A ferromagnet with one antiferromagnetic bond on a graph of seven sites and twelve bonds

For spins ½, Dᵢⱼ = 1/4 − Sᵢ·Sⱼ projects a pair on its singlet. Up to which K is the polarized state, of energy 0, a ground state?
  (a) H = D₁₂ + D₁₃ + 2D₁₄ + 4D₂₃ + 4D₂₅ + D₄₅ + D₄₆ + D₄₇ + D₅₆ + D₅₇ + D₆₇ − K·D₃₅
  (b) H = D₁₂ + D₁₃ + D₂₃ + D₂₅ + D₃₅ + D₄₅ + D₄₆ + D₄₇ + D₅₆ + D₅₇ + D₆₇ − K·D₁₄
  (c) H = 4D₁₂ + 4D₁₃ + D₁₄ + D₂₃ + 4D₂₅ + 4D₃₅ + 4D₄₅ + 4D₄₆ + 4D₄₇ + 3D₅₇ + 4D₆₇ − K·D₅₆
  (d) H = 2D₁₂ + 2D₁₃ + 3D₁₄ + 4D₂₃ + 2D₂₅ + 2D₃₅ + 2D₄₅ + 4D₄₆ + 4D₄₇ + 4D₅₆ + 2D₆₇ − K·D₅₇

Bounds are rounded outwards (lower ones down, upper ones up).

(a) By the octopus inequality of Caputo, Liggett and Richthammer, a star of positive couplings obeys Σᵢ JᵢDₖᵢ ≥ Σ JᵢJⱼDᵢⱼ/ΣJ, summed over the pairs of its ends, just as a star of conductances equals a mesh. Remove sites 1, 2, 6, 7 and 4 in turn:
  D₁₂ + D₁₃ + 2D₁₄ ≥ (1/4)D₂₃ + (1/2)D₂₄ + (1/2)D₃₄, making (17/4)D₂₃
  (17/4)D₂₃ + (1/2)D₂₄ + 4D₂₅ ≥ (17/70)D₃₄ + (68/35)D₃₅ + (8/35)D₄₅, making (26/35)D₃₄ and (43/35)D₄₅
  D₄₆ + D₅₆ + D₆₇ ≥ (1/3)D₄₅ + (1/3)D₄₇ + (1/3)D₅₇, making (164/105)D₄₅, (4/3)D₄₇ and (4/3)D₅₇
  (4/3)D₄₇ + (4/3)D₅₇ ≥ (2/3)D₄₅, making (78/35)D₄₅
  (26/35)D₃₄ + (78/35)D₄₅ ≥ (39/70)D₃₅, making (5/2)D₃₅
So H ≥ (5/2 − K)D₃₅, whatever the number of flipped spins.

One flipped spin with amplitudes cᵢ has 2⟨ψ|Dᵢⱼ|ψ⟩ = (cᵢ − cⱼ)². Take the network's voltages, in reverse order: c₃ = 8, c₅ = 0,
  c₄ = (3c₅ + c₃)/4 = 2
  c₇ = (c₄ + c₅)/2 = 1
  c₆ = (c₄ + c₅ + c₇)/3 = 1
  c₂ = (17c₃ + 16c₅ + 2c₄)/35 = 4
  c₁ = (c₂ + c₃ + 2c₄)/4 = 4
Then 2⟨ψ|H|ψ⟩ = 4² + 2·2² + 4·4² + 4·4² + 2² + 1² + 1² + 1² + 1² − 8²K = 160 − 64K. The threshold is exactly K = 5/2 = 2.5.

Subtracting the mean of c leaves this unchanged, and makes the squared norm 102 − 20²/7 = 314/7. At K = 3, then, the ground-state energy is at least 5/2 − 3 = −1/2 = −0.5 and at most (160 − 192)/(2·(314/7)) = −56/157 ≤ −0.3566. Numerically (uncertified) it is −0.384.

(b) Remove sites 2, 3, 6, 7 and 5 in turn:
  D₁₂ + D₂₃ + D₂₅ ≥ (1/3)D₁₃ + (1/3)D₁₅ + (1/3)D₃₅, making (4/3)D₁₃ and (4/3)D₃₅
  (4/3)D₁₃ + (4/3)D₃₅ ≥ (2/3)D₁₅, making D₁₅
  D₄₆ + D₅₆ + D₆₇ ≥ (1/3)D₄₅ + (1/3)D₄₇ + (1/3)D₅₇, making (4/3)D₄₅, (4/3)D₄₇ and (4/3)D₅₇
  (4/3)D₄₇ + (4/3)D₅₇ ≥ (2/3)D₄₅, making 2D₄₅
  D₁₅ + 2D₄₅ ≥ (2/3)D₁₄
So H ≥ (2/3 − K)D₁₄.

The voltages are c₁ = 6, c₄ = 0,
  c₅ = (2c₄ + c₁)/3 = 2
  c₇ = (c₄ + c₅)/2 = 1
  c₆ = (c₄ + c₅ + c₇)/3 = 1
  c₃ = (c₁ + c₅)/2 = 4
  c₂ = (c₁ + c₃ + c₅)/3 = 4
Then 2⟨ψ|H|ψ⟩ = 2² + 2² + 2² + 2² + 2² + 1² + 1² + 1² + 1² − 6²K = 24 − 36K. The threshold is exactly K = 2/3 ≈ 0.6667.

The squared norm becomes 74 − 18²/7 = 194/7. At K = 1, then, the ground-state energy is at least 2/3 − 1 = −1/3 ≥ −0.3334 and at most (24 − 36)/(2·(194/7)) = −21/97 ≤ −0.2164. Numerically it is −0.231.

(c) Remove sites 1, 2, 3, 4 and 7 in turn:
  4D₁₂ + 4D₁₃ + D₁₄ ≥ (16/9)D₂₃ + (4/9)D₂₄ + (4/9)D₃₄, making (25/9)D₂₃
  (25/9)D₂₃ + (4/9)D₂₄ + 4D₂₅ ≥ (20/117)D₃₄ + (20/13)D₃₅ + (16/65)D₄₅, making (8/13)D₃₄, (72/13)D₃₅ and (276/65)D₄₅
  (8/13)D₃₄ + (72/13)D₃₅ ≥ (36/65)D₄₅, making (24/5)D₄₅
  (24/5)D₄₅ + 4D₄₆ + 4D₄₇ ≥ (3/2)D₅₆ + (3/2)D₅₇ + (5/4)D₆₇, making (9/2)D₅₇ and (21/4)D₆₇
  (9/2)D₅₇ + (21/4)D₆₇ ≥ (63/26)D₅₆, making (51/13)D₅₆
So H ≥ (51/13 − K)D₅₆.

The voltages are c₅ = 104, c₆ = 0,
  c₇ = (6c₅ + 7c₆)/13 = 48
  c₄ = (6c₅ + 5c₆ + 5c₇)/16 = 54
  c₃ = (9c₅ + c₄)/10 = 99
  c₂ = (25c₃ + 36c₅ + 4c₄)/65 = 99
  c₁ = (4c₂ + 4c₃ + c₄)/9 = 94
Then 2⟨ψ|H|ψ⟩ = 4·5² + 4·5² + 40² + 4·5² + 4·5² + 4·50² + 4·54² + 4·6² + 3·56² + 4·48² − 104²K = 42432 − 10816K. The threshold is exactly K = 51/13 ≈ 3.9231.

The squared norm becomes 44474 − 498²/7 = 63314/7. At K = 4, then, the ground-state energy is at least 51/13 − 4 = −1/13 ≥ −0.0770 and at most (42432 − 43264)/(2·(63314/7)) ≤ −0.0459. Numerically it is −0.046.

(d) Remove sites 1, 2, 3, 4 and 6 in turn:
  2D₁₂ + 2D₁₃ + 3D₁₄ ≥ (4/7)D₂₃ + (6/7)D₂₄ + (6/7)D₃₄, making (32/7)D₂₃
  (32/7)D₂₃ + (6/7)D₂₄ + 2D₂₅ ≥ (48/91)D₃₄ + (16/13)D₃₅ + (3/13)D₄₅, making (18/13)D₃₄, (42/13)D₃₅ and (29/13)D₄₅
  (18/13)D₃₄ + (42/13)D₃₅ ≥ (63/65)D₄₅, making (16/5)D₄₅
  (16/5)D₄₅ + 4D₄₆ + 4D₄₇ ≥ (8/7)D₅₆ + (8/7)D₅₇ + (10/7)D₆₇, making (36/7)D₅₆ and (24/7)D₆₇
  (36/7)D₅₆ + (24/7)D₆₇ ≥ (72/35)D₅₇, making (16/5)D₅₇
So H ≥ (16/5 − K)D₅₇.

The voltages are c₅ = 20, c₇ = 0,
  c₆ = (3c₅ + 2c₇)/5 = 12
  c₄ = (4c₅ + 5c₆ + 5c₇)/14 = 10
  c₃ = (7c₅ + 3c₄)/10 = 17
  c₂ = (16c₃ + 7c₅ + 3c₄)/26 = 17
  c₁ = (2c₂ + 2c₃ + 3c₄)/7 = 14
Then 2⟨ψ|H|ψ⟩ = 2·3² + 2·3² + 3·4² + 2·3² + 2·3² + 2·10² + 4·2² + 4·10² + 4·8² + 2·12² − 20²K = 1280 − 400K. The threshold is exactly K = 16/5 = 3.2.

The squared norm becomes 1418 − 90²/7 = 1826/7. At K = 4, then, the ground-state energy is at least 16/5 − 4 = −4/5 = −0.8 and at most (1280 − 1600)/(2·(1826/7)) = −560/913 ≤ −0.6133. Numerically it is −0.648.